Ground-state bootstrap of a pair of double wells

On the whole of ℝ², with ħ = 1, H = ½(p_x² + p_y²) + V and
  V = −0.5(x² + y²) + 0.25(x⁴ + y⁴) + 2x²y² + x.
Bound the ground energy E₀ on both sides.

Bounds, including derived ones, are rounded outwards (lower ones down, upper ones up). Widths, growth factors and percentages come from the printed numbers, and keep two significant digits.

Expanded, V = 0.25x⁴ + 2x²y² + 0.25y⁴ − 0.5x² − 0.5y² + x. The ground state is invariant under y → −y. The partial derivatives of V are
  V_x = x³ + 4xy² − x + 1
  V_y = 4x²y + y³ − y
Stationarity, ⟨[H, O]⟩ = 0, gives
  O = xp_x: ⟨p_x²⟩ = ⟨x⁴⟩ + 4⟨x²y²⟩ − ⟨x²⟩ + ⟨x⟩
  O = yp_y: ⟨p_y²⟩ = 4⟨x²y²⟩ + ⟨y⁴⟩ − ⟨y²⟩
  O = p_x: ⟨x³⟩ + 4⟨xy²⟩ − ⟨x⟩ + 1 = 0
So E₀ = ⟨ε⟩, with ε = 0.75x⁴ + 6x²y² + 0.75y⁴ − x² − y² + 1.5x.

Every state has ⟨O†O⟩ ≥ 0, and the ground state also has ⟨O†[H, O]⟩ ≥ 0, as O cannot lower its energy. For O = ∂_x + W, with a polynomial W, these are ⟨P⟩ ≥ 0 and ⟨N⟩ ≥ 0, where
  P = xV_x + W² − W_x, N = ½V_xx − 2WV_x + 0.5|∇W|², and likewise in the other variables.

From below:
  O = ∂_x + 0.7 + 0.5x − 0.4x² − 0.4y²: P₁ = 1.16x⁴ + 4.32x²y² + 0.16y⁴ − 0.4x³ − 0.4xy² − 1.31x² − 0.56y² + 2.5x − 0.01
  O = ∂_y + 0.5y − xy: P₂ = 5x²y² + y⁴ − xy² − 0.75y² + x − 0.5
  ε − 0.5P₁ − 0.5P₂ = 0.17x⁴ + 1.34x²y² + 0.17y⁴ + 0.2x³ + 0.7xy² − 0.345x² − 0.345y² − 0.25x + 0.255
This equals −0.01 + Σ vᵀGv, where the positive pivots of G's Gaussian elimination show that it is a sum of squares:
  v = (y², x², x, 1), G = [0.17, 0.165, 0.102, −0.2053; 0.165, 0.17, 0.1, −0.205; 0.102, 0.1, 0.065, −0.125; −0.2053, −0.205, −0.125, 0.265], pivots ≈ 0.17, 0.0099, 0.0037, 0.013
  v = (xy, y), G = [1.01, 0.248; 0.248, 0.0656], pivots ≈ 1.0, 0.0047
Hence E₀ ≥ −0.01.

From above:
  O = ∂_x + 2.1x: N₃ = −4.2x⁴ − 16.8x²y² + 5.7x² + 2y² − 4.2x + 1.705
  O = ∂_y + 2.1y: N₄ = −16.8x²y² − 4.2y⁴ + 2x² + 5.7y² + 1.705
  −ε − 0.3N₃ − 0.3N₄ + 0.5V_x = 0.51x⁴ + 4.08x²y² + 0.51y⁴ + 0.5x³ + 2xy² − 1.31x² − 1.31y² − 0.74x − 0.523
This equals −1.66 + Σ vᵀGv:
  v = (y², x², x, 1), G = [0.51, 0.49, 0.26, −0.745; 0.49, 0.51, 0.25, −0.73; 0.26, 0.25, 0.15, −0.37; −0.745, −0.73, −0.37, 1.137], pivots ≈ 0.51, 0.039, 0.017, 0.038
  v = (xy, y), G = [3.1, 0.74; 0.74, 0.18], pivots ≈ 3.1, 0.0034
Hence E₀ ≤ 1.66.

Give weight 1 to x and y and weight 2 to each momentum. Both conditions, for all O up to a total weight, and stationarity, for products of two such O, form a semidefinite program in the moments. Its least and greatest ⟨H⟩ bound E₀, and its duals are checked exactly. The width between the bounds is relative to the zero-point energy, E₀ − min V ≈ 1.82.

constraints | free moments | lower | upper | width | seconds
⟨V⟩ with position moments only | 8 | −1.4323 | none | — | 0.02
weight 2, without ⟨O†[H, O]⟩ ≥ 0 | 7 | 0.01 | none | — | 0.02
weight 2 (8 operators) | 10 | 0.01 | 1.34 | 0.73 | 0.04
weight 3 (16 operators) | 20 | 0.364 | 0.458 | 0.052 | 0.06
weight 4 (30 operators) | 30 | 0.38340 | 0.3879 | 0.0025 | 0.2
weight 5 (50 operators) | 48 | 0.38357240 | 0.3835829 | 5.8×10⁻⁶ | 0.6
weight 6 (80 operators) | 65 | 0.38357321 | 0.38357331 | 5.5×10⁻⁸ | 2

Trial states give E₀ ≤ 0.455 (Hartree product) and E₀ ≤ 0.38357323 (44 oscillator states a variable). The bootstrap's upper bound passes the first at weight 4.

With constraints left out at weight 4, each bound's distance from the opposite end of the best interval, [0.38357321, 0.38357323], grows by the factor in brackets:

restriction | lower | upper
momenta appear in no product | 0.352 (×180) | 1.34 (×220)
no product of two momenta | 0.38276 (×4.7) | 0.3902 (×1.5)
⟨O†O⟩ only without momenta | 0.11 (×1600) | 0.68 (×69)
no O of weight 4 acts on x | 0.3787 (×28) | 0.440 (×13)
no O of weight 4 acts on y | 0.3775 (×35) | 0.441 (×13)

The same constraints bound other means. The further columns are uncertified.

mean of | certified at weight 4 | a loose optimum at weight 2, without ⟨O†[H, O]⟩ ≥ 0 | Hartree product state
x | [−0.6699, −0.6619] | −0.27 | −0.65
x² | [0.8026, 0.8089] | 0.75 | 0.76
y² | [0.3383, 0.3447] | 0.64 | 0.29
x²y² | [0.1975, 0.1997] | 0.047 | 0.22
x⁴ | [1.422, 1.436] | 1.21 | 1.26
p_x² | [0.7491, 0.7552] | 0.37 | 0.75

The covariance of x² and y² is in [−0.0814, −0.0718], so they are anticorrelated. O = y + 0.24xy − 0.06x²y − 0.01y³ has zero mean, ⟨O[H, O]⟩ ≤ 0.3404 and ⟨O²⟩ ≥ 0.244, so E₁ − E₀ ≤ 1.396 (diagonalization gives 1.303). A Gaussian with variances 0.32 and 0.3, centred at (−0.64, 0), gives E₀ ≤ 0.4732, above the best upper bound by 4.9% of the zero-point energy.